Relaxation rate of a birth–death process with stimulated and spontaneous emission

A count n = 0, 1, 2, … rises by one at rate b(n) = 0.5(n + 1) (stimulated and spontaneous emission) and falls by one at rate d(n) = 0.2n(n + 1) + 20n/(n² + 1) (recombination with an excess partner + substrate-inhibited removal). Bound the generator's gap Δ, with no cut-off on n.

Bounds are rounded outwards (lower ones down, upper ones up), and the constant B in Hardy's inequality is rounded up. Percentages come from the printed bounds.

For any observable f, the differences f(n+1) − f(n) decay under a tridiagonal matrix whose row n is −d(n), a(n) = b(n) + d(n+1), −b(n+1). Constants drop out, so its lowest level is Δ. A positive trial vector with successive ratios v(n) gives Chen's Barta-type bound Δ ≥ inf κ(n), κ = a(n) − d(n)/v(n−1) − b(n+1)v(n).
With v = 1, κ = (4n⁵ + 7n⁴ + 10n³ − 195n² − 194n + 198)/[10(n² + 1)(n² + 2n + 2)], and runs 9.9, −1.7, −1.3, −33/170, 0.640, 1.30, …. Its least value is at n = 1, and gives no bound.
With v = 2, κ = (n⁶ + 2n⁵ − 8n⁴ + 80n³ − 31n² − 22n + 178)/[10(n² + 1)(n² + 2n + 2)], and runs 8.9, 2, 1.3, 128/85, 1.99, 2.72, …. Its least value is at n = 2, so Δ ≥ 13/10.

From π(n+1)/π(n) = b(n)/d(n+1), the equilibrium π runs 0.948, 0.046, 0.0050, …, with median 0. Hardy's inequality gives Δ ≥ 1/(4B), where B is the largest product of a tail's probability and the resistance Σ1/(πb) between it and the median. From the unrounded π, the largest is 0.000273 × 724 for n ≥ 4. So Δ ≥ 1/(4 × 0.198) ≥ 1.26.

To force κ ≥ x, take p(n) = b(n+1)v(n) from the pivots p(n) = a(n) − x − b(n)d(n)/p(n−1). Long values of b, d and a are shown to five digits, but used unrounded:
n | b | d | a | p at x = 3.01, rounded down | at 3.02, up
0 | 0.5 | 0 | 10.9 | 7.89 | 7.88
1 | 1 | 10.4 | 10.2 | 5.871 | 5.861
2 | 1.5 | 9.2 | 9.9 | 4.539 | 4.526
3 | 2 | 8.4 | 182/17 | 3.994 | 3.974
4 | 2.5 | 148/17 | 321/26 | 3.886 | 3.85
5 | 3 | 128/13 | 2709/185 | 4.031 | 3.951
6 | 3.5 | 2154/185 | 17.5 | 4.38 | 4.166
7 | 4 | 14 | 1356/65 | 5.066 | 4.4
8 | 4.5 | 1096/65 | 2025/82 | 6.707 | 4.431
9 | 5 | 828/41 | 2927/101 | – | 3.172
10 | 5.5 | 2422/101 | 33.703 | – | −10.89
As p(8) ≥ b(9), continue with v = 1. Then κ(9 + j) − 3.01 ≥ (40j⁵ + 1569j⁴ + 23582j³ + 162927j² + 462722j + 227818)/[100(j² + 18j + 82)(j² + 20j + 101)] ≥ 0, so Δ ≥ 3.01. The pivot −10.89 shows that a finite block has a level at or below 3.02, so Δ ≤ 3.02.

The same two tests, with x optimized:
pivots kept | tail v | Δ ≥ | Δ ≤ | width over the best upper bound | seconds
2 | 15/7 | 1.32 | 7.31 | 198% | 0.2
4 | 17/10 | 2.12 | 4.21 | 69% | 0.2
6 | 6/5 | 2.990 | 3.28 | 9.6% | 0.2
8 | 51/50 | 3.01722 | 3.056 | 1.3% | 0.2
10 | 1 | 3.01797 | 3.0213 | 0.11% | 0.2
12 | 1 | 3.01814 | 3.01832 | 0.0060% | 0.2
14 | 1 | 3.01815 | 3.01817 | <0.001% | 0.2

So 3.01815 ≤ Δ ≤ 3.01817, a width of under 0.001% of the upper bound. Hardy reaches 42% of that bound, and v = 2 reaches 43%. The test function n has ⟨b⟩/Var n ≈ 0.530/0.0751, about 2.34 times that bound (uncertified).